Weighted clusters for the spin-1/2 Heisenberg model on the square-hexagon-dodecagon lattice with centred dodecagons, J = (0.5, 1, 0.2, 1)

Spins 1/2 sit on the infinite square-hexagon-dodecagon lattice with centred dodecagons. Its 2D cell has 13 sites (A, B1 to B12), and B9(1,−1) is B9 shifted by (1,−1) cells. Each cell's 30 bonds form four symmetry classes:
class 1, J₁ = 0.5: B1–B3, B2–B9(1,−1), B4–B5, B6–B8(1,−1), B7–B12(0,−1), B10–B11(0,−1) (making dimers)
class 2, J₂ = 1: B1–B5, B2–B6, B3–B4, B7–B10, B8–B9, B11–B12 (making dimers)
class 3, J₃ = 0.2: B1–B2, B3–B7(1,0), B4–B8(1,0), B5–B11, B6–B10, B9–B12 (making dimers)
class 4, J₄ = 1: A–B1, A–B2, A–B3(−1,0), A–B4(−1,0), A–B5, A–B6, A–B7, A–B8, A–B9, A–B10, A–B11, A–B12 (spokes, making twelve-arm stars)
H = Σ J Sᵢ·Sⱼ counts each bond once, with ħ = 1. Bound the ground-state energy per site, e.

Bounds are rounded outwards (lower ones down, upper ones up). Unless stated otherwise, gaps and percentages come from the printed numbers.

Let c₁, c₂, c₃, c₄ be the means of ⟨S·S⟩ over each class. Then e = (3/13)c₁ + (6/13)c₂ + (6/65)c₃ + (12/13)c₄. Adding angular momenta shows c₁ ≥ −3/4 on a bond, c₁ + c₃ ≥ −1 on a two-arm star (B1, B2, B3) and c₂ + 2c₄ ≥ −3/4 on a triangle (A, B1, B5). Multiplying by 9/65, 6/65 and 6/13 and summing gives e ≥ −0.5424.

Any state bounds e from above. These repeat a unit along the given cell vectors, perhaps with commuting or disjoint gates on top, so that interval arithmetic can evaluate them on the infinite lattice.
optimized unit | repeated by | e ≤
26 unentangled spins | (1,0) (1,−2) | −0.2396
26 spins with 60 commuting gates exp(−iθSᶻSᶻ), one a bond, in local axes | (1,0) (1,−2) | −0.3613
two 13-site clusters | (1,0) (1,−2) | −0.3633
two 13-site clusters joined by six 4-site gates | (1,0) (1,−2) | −0.3937

For Anderson's cluster bound, spread one cell's total couplings, 3 for c₁, 6 for c₂, 1.2 for c₃ and 12 for c₄, over the matching terms in a cluster, to make an operator W. Averaged over its symmetry copies, ⟨W⟩ = 13e in the ground state, so e ≥ λ/13 for its lowest eigenvalue λ. The weights can be tuned, and other terms added with weights that cancel over equivalent places, since neither changes that average. These are six of 47 clusters tried with tuned weights, each the best trade-off of bound and simplicity in its size range, except V, picked as a weaker contrast:
I, a triangle with four of its twelve neighbours: A, B1, B2, B5, B6, B3, B9(1,−1)
II, a class-2 bond with three of its five neighbours and four further sites: B1, B5, A, B2, B11, B6, B12, B10(0,1), B9(1,−1)
III, a triangle with six of its twelve neighbours and two further sites: A, B1, B5, B2, B11, B3, B4, B6, B12, B10(0,1), B9(1,−1)
IV, a triangle with eight of its twelve neighbours and two further sites: A, B1, B5, B2, B11, B3, B4, B6, B12, B3(−1,0), B4(−1,0), B10(0,1), B9(1,−1)
V, a class-2 bond with its five neighbours and six further sites: B1, B5, A, B3, B4, B2, B11, B6, B12, B7(1,0), B8(1,0), B3(−1,0), B4(−1,0)
VI, a square with its six neighbours and six further sites: B1, B3, B4, B5, A, A(1,0), B2, B11, B7(1,0), B8(1,0), B6(0,1), B10(0,1), B9(1,−1), B12(1,−1), A(0,1), A(1,−1)

The table has certified lower bounds on e, with the number of free weights in brackets. The gap is from a row's best bound to the best trial state's energy, relative to that energy's magnitude, 0.3937.
cluster | sites | bonds by class | equal weights | tuned weights | added pair terms | added four-site terms | gap | seconds
I | 7 | 2+2+1+4 | −0.4710 | −0.4415 (1) | none free | none free | 12% | <0.1
II | 9 | 2+3+2+6 | −0.4786 | −0.4367 (3) | −0.4362 (4) | −0.4335 (10) | 10% | 0.2
III | 11 | 4+4+2+6 | −0.4655 | −0.4285 (5) | −0.4282 (10) | −0.4269 (58) | 8.4% | 2
IV | 13 | 4+5+2+8 | −0.4577 | −0.4249 (7) | −0.4240 (16) | not run | 7.7% | 2
V | 13 | 2+5+4+8 | −0.4532 | −0.4336 (7) | −0.4318 (16) | not run | 9.7% | 2
VI | 16 | 6+2+6+12 | −0.6949 | −0.4413 (4) | −0.4316 (12) | not run | 9.6% | 25
On IV, tuned weights close 51% of the gap from −0.4577 and added pair terms 1.4%. The 13 sites of IV beat the 16 of VI by 0.0076.

Number the sites of IV from 1 to 13. Each row's terms share its weight evenly.
for | terms | equal weight | mean in a ground state of that W | tuned weight
c₁ | 2–6, 3–7 | 1.5 | −0.352 | 1.4
c₁ | 4–13, 5–12 | 1.5 | −0.634 | 1.6
c₂ | 2–3 | 1.2 | −0.541 | 2.3
c₂ | 4–8, 5–9 | 2.4 | −0.172 | 3.1
c₂ | 6–7 | 1.2 | −0.600 | 0.1
c₂ | 10–11 | 1.2 | −0.750 | 0.5
c₃ | 2–4, 3–5 | 1.2 | −0.147 | 1.2
c₄ | 1–2, 1–3 | 3 | −0.053 | 4.3
c₄ | 1–4, 1–5 | 3 | −0.061 | 3.7
c₄ | 1–8, 1–9 | 3 | −0.423 | 2.5
c₄ | 1–10, 1–11 | 3 | 0.000 | 1.5
Equal weights let c₄ be −0.423 on 1–8 but 0.000 on the equivalent 1–10. Tuning gives these two terms the weights 1.3 and 0.75, and both means become −0.132 in a mixture of the tuned W's lowest states. For total Sᶻ = 1/2, 3/2, 5/2, 7/2, 9/2, W's lowest levels are −5.5247, −5.5143, −5.2141, −4.5973, −3.3094, and no other sector goes below the least of them. With these rounded weights, interval Cholesky factorization proves W ≥ −5.5248, so e ≥ −0.4250. The table's −0.4249 comes from a separate certificate, with the weights tuned to seven decimals.

That optimum still tells apart operators that the lattice makes equivalent. Added terms equalize the sets (a), (b) and (c) in turn, each the best of up to four tried, using three of the nine further free weights.
set | added terms | mean just before its turn | weight
(a) | S·S on 4–11, 5–10 | 0.029 | 0.039
(a) | S·S on 8–9 | −0.133 | −0.039
(b) | S·S on 4–5 | −0.012 | 0.021
(b) | S·S on 8–10, 9–11 | −0.150 | −0.021
(c) | S·S on 2–12, 3–13 | −0.065 | 0.126
(c) | S·S on 6–8, 7–9 | −0.104 | −0.126
The eleven earlier weights are now 1.352, 1.648, 2.296, 3.161, 0.041, 0.502, 1.2, 4.276, 3.728, 2.488, 1.508. With this rounding, W ≥ −5.5163, so e ≥ −0.4244, a gain of 0.0006. With unrounded weights, the three steps bring 33%, 32% and 35% of the gain. The table's −0.4240 comes from a separate certificate, with all 16 free weights tuned to seven decimals.

The best lower bound is the table's entry for IV with added pair terms, whose certificate isn't printed. So −0.4240 ≤ e ≤ −0.3937, which is 0.1541 to 0.1844 below the unentangled state's −0.2396. Diagonalizing 13 sites with periods (1,0) (0,1) gives an uncertified −0.3956.
uncertified mean | optimum of cluster IV | best trial state | difference × coefficient in e
c₁ | −0.4430 | −0.3571 | 0.0198
c₂ | −0.4152 | −0.5408 | −0.0580
c₃ | −0.0873 | −0.0204 | 0.0062
c₄ | −0.1322 | −0.0648 | 0.0622
The last column adds up to 0.0302, which differs from cluster IV's gap of 0.0303 owing to rounding.

Retuning cluster IV, without added terms, at other values of J₃ gives these bounds, beside its uncertified means:
J₃ | e ≥ | c₁ | c₂ | c₃ | c₄
−0.4 | −0.4387 | −0.45 | −0.37 | 0.15 | −0.15
−0.2 | −0.4271 | −0.46 | −0.39 | 0.10 | −0.14
0 | −0.4215 | −0.46 | −0.41 | 0.02 | −0.14
0.4 | −0.4388 | −0.39 | −0.41 | −0.20 | −0.13
0.6 | −0.4617 | −0.34 | −0.40 | −0.29 | −0.13
1 | −0.5253 | −0.27 | −0.37 | −0.39 | −0.12
Used as a trial state at another J₃, the original ground state has energy e + ((6/13)c₃)(J₃ − 0.2), which can't be below that row's bound. Since e ≤ −0.3937, J₃ = 1 gives c₃ ≥ (−0.5253 + 0.3937)/(24/65) ≥ −0.357 and J₃ = −0.4 gives c₃ ≤ (−0.4387 + 0.3937)/(−18/65) ≤ 0.163.